Free energy of a spin-1/2 Heisenberg cluster of seven sites

Quantum spins a, b, c, d, e, f, g of size 1/2 have H = ΣJ S·S′ = a·b + a·f + a·g + c·d + d·e + d·g − (b·c + e·f). With ħ and Boltzmann's constant 1, bound F = −T ln Z at T = 1.

Bounds are rounded outwards (lower ones down, upper ones up), and the gaps between them come from the printed numbers.

There are 2⁷ = 128 states. With X = S(S + 1) = 3/4, the means mₙ of Hⁿ over them are m₁ = 0, m₂ = ΣJ²XX′/3 = (6×(3/4)² + 2×(3/4)²)/3 = 3/2 and, with no triangles, m₃ = −ΣJ³XX′/6 = −(6×(3/4)² − 2×(3/4)²)/6 = −3/8. Exact integer traces give the next ones as 177/32, −135/32, 3855/128, −20475/512.

Adding angular momenta, a·(b + f + g) ≥ −5/4, −b·c ≥ −1/4, d·(c + e + g) ≥ −5/4 and −e·f ≥ −1/4, so H ≥ −3. Likewise a·(b + f + g) ≤ 3/4, −b·c ≤ 3/4, d·(c + e + g) ≤ 3/4 and −e·f ≤ 3/4, so H ≤ 3.

Z/128 is the mean over the spectrum of φ(x) = exp(−x), whose derivatives alternate in sign. A Gauss, Radau or Lobatto rule replaces the spectrum by a few weighted nodes with the same first K moments. It fixes none, one or both of those two ends as nodes, and the others are the roots of an orthogonal polynomial. By Hermite's remainder it overestimates Z if it has a node at −3, and otherwise underestimates it.
K = 2: Radau gives (1/7) φ(−3) + (6/7) φ(1/2) ≈ 2.869 + 0.520, so F ≥ −6.073.
   Radau gives (6/7) φ(−1/2) + (1/7) φ(3) ≈ 1.413 + 0.007, so F ≤ −5.202.
K = 3: Lobatto gives (11/122) φ(−3) + 0.8336 φ(1/20) + (9/118) φ(3) ≈ 1.811 + 0.793 + 0.004, so F ≥ −5.811.
   Gauss, from the roots of 4x² + x − 6, gives 0.44923 φ((−1 − √97)/8) + 0.5508 φ((−1 + √97)/8) ≈ 1.7435 + 0.1822, so F ≤ −5.507.
K = 4: Radau, from the roots of 36x² − 25x − 37, gives (17/362) φ(−3) + 0.565186 φ((25 − √5953)/72) + 0.38785 φ((25 + √5953)/72) ≈ 0.94324 + 1.16624 + 0.09386, so F ≥ −5.643.
   Radau, from the roots of 44x² + 45x − 49, gives 0.317134 φ(−1.68402) + 0.6476 φ(0.6613) + (17/482) φ(3) ≈ 1.7085 + 0.3343 + 0.0018, so F ≤ −5.567.
K = 5: Lobatto, from the roots of 6784x² − 380x − 7189, gives 0.03659 φ(−3) + 0.4589 φ(−1.002) + 0.4860 φ(1.058) + 0.01848 φ(3) ≈ 0.735 + 1.250 + 0.169 + 0.001, so F ≥ −5.620.
   Gauss, from the roots of 544x³ + 388x² − 1909x − 378, gives 0.1551 φ(−2.178) + 0.5744 φ(−0.1925) + 0.2705 φ(1.657) ≈ 1.369 + 0.696 + 0.052, so F ≤ −5.602.
K = 6: Radau, from the roots of x³ − 0.85480x² − 2.4203x + 0.91674, gives 0.027925 φ(−3) + 0.3020 φ(−1.380) + 0.49746 φ(0.3529) + 0.17266 φ(1.882) ≈ 0.561 + 1.200 + 0.350 + 0.026, so F ≥ −5.612.
   Radau, from the roots of x³ + 1.6412x² − 2.5601x − 1.7283, gives 0.10347 φ(−2.4066) + 0.5089 φ(−0.5472) + 0.3765 φ(1.313) + 0.01108 φ(3) ≈ 1.1481 + 0.8796 + 0.1013 + 0.0006, so F ≤ −5.607.

Twenty traces took <0.01 s. Gaps are relative to −T ln 128 − F, which is 0.758 at the last row's midpoint.
K | F ≥ | F ≤ | gap
6 | −5.6115 | −5.6079 | 0.47%
7 | −5.61053 | −5.60993 | 0.079%
8 | −5.610188 | −5.610099 | 0.012%
9 | −5.610157 | −5.610144 | 0.0017%
10 | −5.6101486 | −5.6101471 | 0.00020%
11 | −5.61014803 | −5.61014786 | 2.2×10⁻⁵%
For the lower bound at K = 6, the bond-by-bond floor −5 gives −5.6187, and the floor −2.86 from a certified diagonalization gives −5.6110.

The susceptibility has χT = tr M²e^(−H/T)/Z, with M = ΣSᶻ. The same rules bound that trace, on the spectrum weighted by M², and it is divided by the opposite bound on Z. The mean of M² over all states is ΣX/3 = 7/4, that of M²H is (2/9)ΣJXX′ = 1/2, and higher powers of H give 37/16, 19/32, 903/128, −37/16. With K = 12:
T | F ≥ | F ≤ | χT ≥ | χT ≤
4 | −19.599 | −19.598 | 1.617 | 1.618
2 | −10.088 | −10.087 | 1.482 | 1.483
1 | −5.611 | −5.610 | 1.258 | 1.259
1/2 | −3.796 | −3.795 | 1.096 | 1.097
1/4 | −3.228 | −3.226 | 1.17 | 1.19